The Hartree–Fock weight in HCaF, from energy moments

HCaF is linear, in the order H–Ca–F along z. It has Ca–H = 2.07 Å and Ca–F = 1.97 Å. Ĥ is the Coulomb Hamiltonian of 8 electrons (22 more are frozen) in 8 orbitals: 8σ² 3π⁴ 9σ² of Hartree–Fock (RHF) in cc-pVDZ, and the 4 virtual combinations closest to the ANO-RCC-MB space. Its rounded integrals define a finite-basis problem, not the continuum one. Energies are in mEh, with totals counted from E(RHF) = −776.832 Eh. The Fock levels are 8σ −539 (97% on F), 3π −526 (99% on F), 9σ −328 (65% on H), 4π 72 (99% on Ca), 10σ 96 (90% on Ca) and 11σ 297 (72% on Ca). Percentages are uncertified weights of orbitals on atoms and, below, of vectors in excitations i → a of the RHF determinant (only the largest are listed).

ψ is the lowest of 492 ¹A₁ states (in C₂v), with energy E₀. Bound w = |⟨Φ|ψ⟩|², for the RHF determinant Φ, from its Lanczos coefficients a_k (diagonal) and b_k, which encode its energy moments, and a sharp floor under the second level. Bounds are rounded outwards. Widths are taken from the printed bounds; other table entries, intermediate steps and diagnostics use unrounded values.

As exceptions, (V/D)², the share of the variance and the share of the slack come from the printed numbers.

The second ¹A₁ level (90% 9σ → 10σ), rounded down, is β = 226. A verified Cholesky factorization of Ĥ − β plus a rank-one term proves that only ψ lies below it (this step needs the whole matrix, and is not timed below). So w is Φ's whole weight below 226. These are the heaviest excitations in ψ, each with the norm V and mean energy D of its part of ĤΦ, and the first-order weight (V/D)² (all uncertified):
excitation | coupling V | energy D | (V/D)² | weight in ψ
9σ² → 10σ 11σ | 53 | 840 | 0.0040 | 0.0083
9σ² → 11σ² | 62 | 887 | 0.0049 | 0.0064
9σ² → 10σ² | 25 | 767 | 0.0011 | 0.0030
9σ → 10σ | 0 | – | 0 | 0.0011
3π² → 4π² | 25 | 1434 | 0.00030 | 0.00036

Their V² make up 91% of the variance, b₁² = 93.31². With a₁ = 0, Cantelli's inequality gives w ≥ 226²/(226² + 93.31²) ≈ 0.854. Next, a₂ = 778.88, so the Ritz values are 389.44 ∓ √(389.44² + 93.31²) = −11.02 and 789.90. As E₀ is below the first, averaging (Ĥ − 789.90)² in Φ gives w ≤ (93.31² + 789.90²)/800.92² ≈ 0.987 (Gauss). For the other side, the pivots of the Lanczos matrix minus β start from d₁ = −226, with d₂ = 778.88 − 226 + 93.31²/226 = 591.4. Closing the chain with a* = β + b₂²/d₂ = 226 + 313.84²/591.4 = 392.5 makes β an eigenvalue, with the levels −15.7, 226 and 961.2 (Gauss–Radau) and the lowest eigenvector (1, −0.1686, 0.1296). No spectrum with these moments has less weight below β (Chebyshev–Markov–Stieltjes), so w ≥ 1/(1 + 0.1686² + 0.1296²) ≈ 0.956.

Repeating this for 10 steps (1 ms to find a_k and b_k), the lowest levels also enclose E₀ (Lehmann, Ritz). The last column uses the uncertified w = 0.97988:
k | a_k | b_k | d_k | a* | E₀ ≥ | E₀ ≤ | w ≥ | w ≤ | width/(1 − w)
1 | 0 | 93 | −226 | 187 | −38.6 | 0 | 0.854 | 1 | 7.3
2 | 779 | 314 | 591 | 393 | −15.8 | −11.0 | 0.956 | 0.987 | 1.5
3 | 1608 | 921 | 1216 | 923 | −13.3 | −11.9 | 0.972 | 0.984 | 0.60
4 | 2609 | 1441 | 1686 | 1458 | −12.72 | −12.17 | 0.9773 | 0.9822 | 0.24
5 | 3525 | 1956 | 2067 | 2077 | −12.54 | −12.27 | 0.9789 | 0.9816 | 0.13
6 | 3878 | 2508 | 1801 | 3718 | −12.50 | −12.33 | 0.9793 | 0.9812 | 0.094
7 | 5793 | 2302 | 2075 | 2780 | −12.471 | −12.390 | 0.9796 | 0.9807 | 0.055
8 | 6295 | 3438 | 3515 | 3588 | −12.457 | −12.410 | 0.97976 | 0.98042 | 0.033
9 | 5446 | 2738 | 1858 | 4261 | −12.453 | −12.426 | 0.97982 | 0.98021 | 0.019
10 | 7041 | 3194 | 2779 | 3897 | −12.451 | −12.436 | 0.97985 | 0.98008 | 0.011

At k = 3, 66% of the slack is in the lower bound, whose spectrum puts 0.016 at 226. The true second level has 0.0035, and the heaviest excited levels have 0.0035 at 226 (90% 9σ → 10σ), 0.0071 at 611 (29% 9σ² → 10σ²) and 0.0029 at 787 (69% 9σ² → 4π²), uncertified. Lowering β to 107 or 35 would leave w ≥ 0.949 or 0.824. Knowing E₀ = −12.45 would give Eckart's w ≥ 226/238.45 ≈ 0.947, and Gordon's w ≤ 1/(1 + (12.45/93.31)²) ≈ 0.983, and then [0.9769, 0.9811] at k = 2, [0.9791, 0.9806] at k = 3 and [0.97967, 0.98024] at k = 4.

Varying Ca–F, with new orbitals each time:
Ca–F | b₁ | a₂ | b₂ | β | w ≥ (Cantelli) | w at k = 2 | w later | heaviest excitation
1.70 Å | 94 | 762 | 317 | 210 | 0.831 | [0.949, 0.986] | [0.9771, 0.9803] at k = 5 | 0.87% 9σ² → 10σ 11σ
1.97 Å | 93 | 779 | 314 | 226 | 0.854 | [0.956, 0.987] | [0.9773, 0.9822] at k = 4 | 0.83% 9σ² → 10σ 11σ
2.30 Å | 95 | 800 | 338 | 229 | 0.852 | [0.954, 0.987] | [0.9781, 0.9816] at k = 5 | 0.80% 9σ² → 10σ 11σ
2.70 Å | 98 | 804 | 352 | 216 | 0.828 | [0.946, 0.986] | [0.9753, 0.9802] at k = 5 | 0.74% 9σ² → 10σ 11σ
3.20 Å | 100 | 777 | 331 | 152 | 0.699 | [0.917, 0.985] | [0.9710, 0.9758] at k = 7 | 0.44% 8σ² → 11σ²